Exactly solvable pieces for the spin-1/2 Heisenberg model on the triangle-decorated hyperhoneycomb lattice, J = (−1, 1, 1/2, 1/2)

Spins 1/2 sit on the infinite hyperhoneycomb lattice with an extra site joined to both ends of every bond. Its 3D cell has ten sites (A1 to A4, B1, B2, C1 to C4), and A4(0,0,1) is A4 shifted by (0,0,1) cells. Each cell's 18 bonds form four symmetry classes:
class 1, J₁ = −1: A1–A4(0,0,1), A2–A3 (original bonds, making dimers)
class 2, J₂ = 1: A1–B1, A2–B2, A3–B2, A4–B1(0,0,−1) (making three-site paths)
class 3, J₃ = 1/2: A1–A2, A1–A2(0,1,0), A3–A4, A3–A4(1,0,0) (original bonds, making chains)
class 4, J₄ = 1/2: A1–C1, A1–C2, A2–C1, A2–C2(0,−1,0), A3–C3(1,0,0), A3–C4, A4–C3, A4–C4 (making chains)
H = Σ J Sᵢ·Sⱼ counts each bond once, with ħ = 1. Bound the ground-state energy per site, e.

Decimal bounds are rounded outwards (lower ones down, upper ones up). Gaps and percentages come from the printed numbers.

Let cₖ be the mean of ⟨S·S⟩ over class k. The classes have 1/5, 2/5, 2/5 and 4/5 bonds per site, so e = −(1/5)c₁ + (2/5)c₂ + (1/5)c₃ + (2/5)c₄. An operator inequality on a small piece, averaged over its symmetry copies, constrains c₁, c₂, c₃ and c₄ in any state. Minimizing e under such constraints gives a lower bound. A piece's sites are numbered as listed, and a sum of spins shares its letter with its quantum number.

Single bonds allow −3/4 ≤ c₁, c₂, c₃, c₄ ≤ 1/4, so e ≥ −4/5, with the optimum c = (1/4, −3/4, −3/4, −3/4).

Stars.
(a) On the two-arm star {B1, A1, A4(0,0,1)}, K = S₂+S₃ and T = S₁+K give S₁·K = (1/2)T(T+1) − (1/2)K(K+1) − 3/8, with minimum −1 at (K, T) = (1, 1/2) (next 0 at (0, 1/2), then 1/2 at (1, 3/2)). Its two bonds of class 2 give 2c₂ ≥ −1, which the last optimum's −3/2 violates.
(b) On the four-arm star {A1, A2, B1, C1, C2}, K = S₂+S₃+S₄+S₅ and T = S₁+K give S₁·K = (1/2)T(T+1) − (1/2)K(K+1) − 3/8, with minimum −3/2 at (K, T) = (2, 3/2) (next −1 at (1, 1/2), then 0 at (0, 1/2)). Its bonds 1–3 (class 2), 1–2 (class 3) and 1–4, 1–5 (class 4) give c₂ + c₃ + 2c₄ ≥ −3/2, which the last optimum's −3 violates.
By c₁ ≤ 1/4, (a) and (b), e = (1/5)(−c₁) + (1/10)(2c₂) + (1/5)(c₂ + c₃ + 2c₄) ≥ −1/20 − 1/10 − 3/10 = −9/20, now at c = (1/4, −1/2, −1/4, −3/8).

Simplices.
(c) On the triangle {A1, A2, C1}, T = S₁+S₂+S₃ gives S₁·S₂ + S₁·S₃ + S₂·S₃ = (1/2)T(T+1) − 9/8, with minimum −3/4 at T = 1/2 (next 3/4 at 3/2). Its bonds 1–2 (class 3) and 1–3, 2–3 (class 4) give c₃ + 2c₄ ≥ −3/4, which the last optimum's −1 violates.
By c₁ ≤ 1/4, (a) and (c), e = (1/5)(−c₁) + (1/5)(2c₂) + (1/5)(c₃ + 2c₄) ≥ −1/20 − 1/5 − 3/20 = −2/5, now at c = (1/4, −1/2, 0, −3/8).

Pieces with weighted inner bonds.
(d) On the 5-site piece {A1, B1, C2, A2, C1}, K = S₄+S₅, L = S₂+S₃+K and T = S₁+L give 2S₁·L + S₄·S₅ = T(T+1) − L(L+1) + (1/2)K(K+1) − 3/2, with minimum −11/4 at (K, L, T) = (0, 1, 1/2) and (1, 2, 3/2) (next −7/4 at (1, 1, 1/2)). Its bonds 1–2 (class 2), 1–4 (class 3) and 1–3, 1–5, 4–5 (class 4), counted with their weights, give 2c₂ + 2c₃ + 5c₄ ≥ −11/4, which the last optimum's −23/8 violates.
(e) On the 6-site piece {A1, B1, A2, C1, C2, A2(0,1,0)}, K = S₃+S₄, L = S₅+S₆, M = S₂+K+L and T = S₁+M give 2S₁·M + S₅·S₆ + S₃·S₄ = T(T+1) − M(M+1) + (1/2)L(L+1) + (1/2)K(K+1) − 9/4, with minimum −3 at (K, L, M, T) = (0, 0, 1/2, 0), (0, 1, 3/2, 1) and (1, 1, 5/2, 2) (next −2 at (0, 1, 1/2, 0) and (1, 1, 3/2, 1)), up to swapping like groups of sites. Its bonds 1–2 (class 2), 1–3, 1–6 (class 3) and 1–4, 1–5, 3–4, 5–6 (class 4), counted with their weights, give 2c₂ + 4c₃ + 6c₄ ≥ −3, which the last optimum's −13/4 violates.
By c₁ ≤ 1/4, (a), (d) and (e), e = (1/5)(−c₁) + (1/8)(2c₂) + (1/20)(2c₂ + 2c₃ + 5c₄) + (1/40)(2c₂ + 4c₃ + 6c₄) ≥ −1/20 − 1/8 − 11/80 − 3/40 = −31/80, now at c = (1/4, −1/2, 1/16, −3/8).

Trial states give upper bounds.
Point the spins in a plane, with A1 at 0°, A2 at 120°, A3 at 120°, A4 at 0°, B1 at 180°, B2 at 300°, C1 at 240°, C2 at 240°, C3 at 240°, C4 at 240° in every cell. Then c₁ = (1/4)cos 0°, c₂ = (1/4)cos 180°, c₃ = (1/4)cos 120° and c₄ = (1/4)cos 120°, so e ≤ −9/40 = −0.225.
Put B1, B2, C1, C2, C3 and C4 down and A1, A2, A3 and A4 up in every cell. Then 0 of 2, 4 of 4, 0 of 4 and 8 of 8 bonds are antiparallel, so c = (1/4, −1/4, 1/4, −1/4) and e ≤ −1/5 = −0.2.
On each antiparallel bond, with i up and j down, now apply exp(−2iθ SˣᵢSʸⱼ), and write s = sin θ, u = cos θ. These gates commute, and a partner of spin S shortens a site's mean spin by u^(2S). Summing 2S over a site's partners gives m = 3 (A1, A2, A3, A4) and 2 (B1, B2, C1, C2, C3, C4). With g = uᵐ⁻¹, a gated bond's ⟨S·S⟩ is multiplied by gᵢgⱼ + s(gᵢ + gⱼ), and any other's by u^(2S) for each partner that its ends don't share:
  c₁ = (1/4)u⁴
  c₂ = −(1/4)u³ − (1/4)su − (1/4)su²
  c₃ = (1/4)u⁴
  c₄ = −(1/4)u³ − (1/4)su − (1/4)su²
At s = 0.43, c ≈ (0.1661, −0.3687, 0.1661, −0.3687) and e ≤ −0.2949.
Or isolate the triangles {B1, A1, A4(0,0,1)} and {B2, A2, A3}, repeated in every cell, and leave the other four spins unpolarized. Rotation-averaged ground states make all other bonds vanish. On {B1, A1, A4(0,0,1)}, K = S₂+S₃ and T = S₁+K give S₁·K − S₂·S₃ = (1/2)T(T+1) − K(K+1) + 3/8, with minimum −5/4 at (K, T) = (1, 1/2). So e ≤ (−2 × 5/4)/10 = −1/4 = −0.25.

Each row keeps the pieces above it, except in the last column. Gaps run from the exact fractions above to the −0.2949 of the gated state, relative to its magnitude.
pieces added | inequalities kept for these pieces (the strongest for each left side) | e ≥ | gap | e ≥ from these and single bonds
single bonds | 8 | −0.8000 | 171% | −0.8000
stars | 29 | −0.4500 | 53% | −0.4500
simplices | 2 | −0.4000 | 36% | −0.4000
pieces with weighted inner bonds | 48 | −0.3875 | 31% | −0.4000
The last column also rests on:
  c₁ + 2c₂ ≥ −3/4, from equal weights on the triangle {A1, B1, A4(0,0,1)}
  c₁ + 2c₂ + c₃ + 2c₄ ≥ −3/2, from weights 1 (1–2, 1–3, 1–4, 1–5, 2–3, 4–5) on the bow tie {A1, A2, C1, B1, A4(0,0,1)}
  for simplices, e = (2/5)(−c₁) + (1/5)(c₁ + 2c₂) + (1/5)(c₃ + 2c₄) ≥ −1/10 − 3/20 − 3/20 = −2/5
  for pieces with weighted inner bonds, e = (2/5)(−c₁) + (1/5)(c₁ + 2c₂ + c₃ + 2c₄) ≥ −1/10 − 3/10 = −2/5
Of the inequalities kept in all rows together, 72 aren't printed above, as no bound in the table needs them.

So −0.3875 ≤ e ≤ −0.2949. The gated state leaves slack 0.0839 in c₁ ≤ 1/4, 0.2626 in (a), 0.5013 in (d) and 0.7148 in (e). Multiplied by 1/5, 1/8, 1/20 and 1/40, that is 18%, 35%, 27% and 19% of the gap of 0.0926 (99% in all, owing to rounding). With e ≤ −0.2949, single bonds and the lettered inequalities force c₁ ≥ −0.213; −0.500 ≤ c₂ ≤ −0.237; c₄ ≥ −0.500.

Varying J₂ alone needs no new inequality. The bound is then a broken line:
J₂ | optimal c | e ≥
0 to 3/8 | (1/4, −5/12, 1/12, −5/12) | −1/5 − (1/6)J₂
3/8 to 2 | (1/4, −1/2, 1/16, −3/8) | −3/16 − (1/5)J₂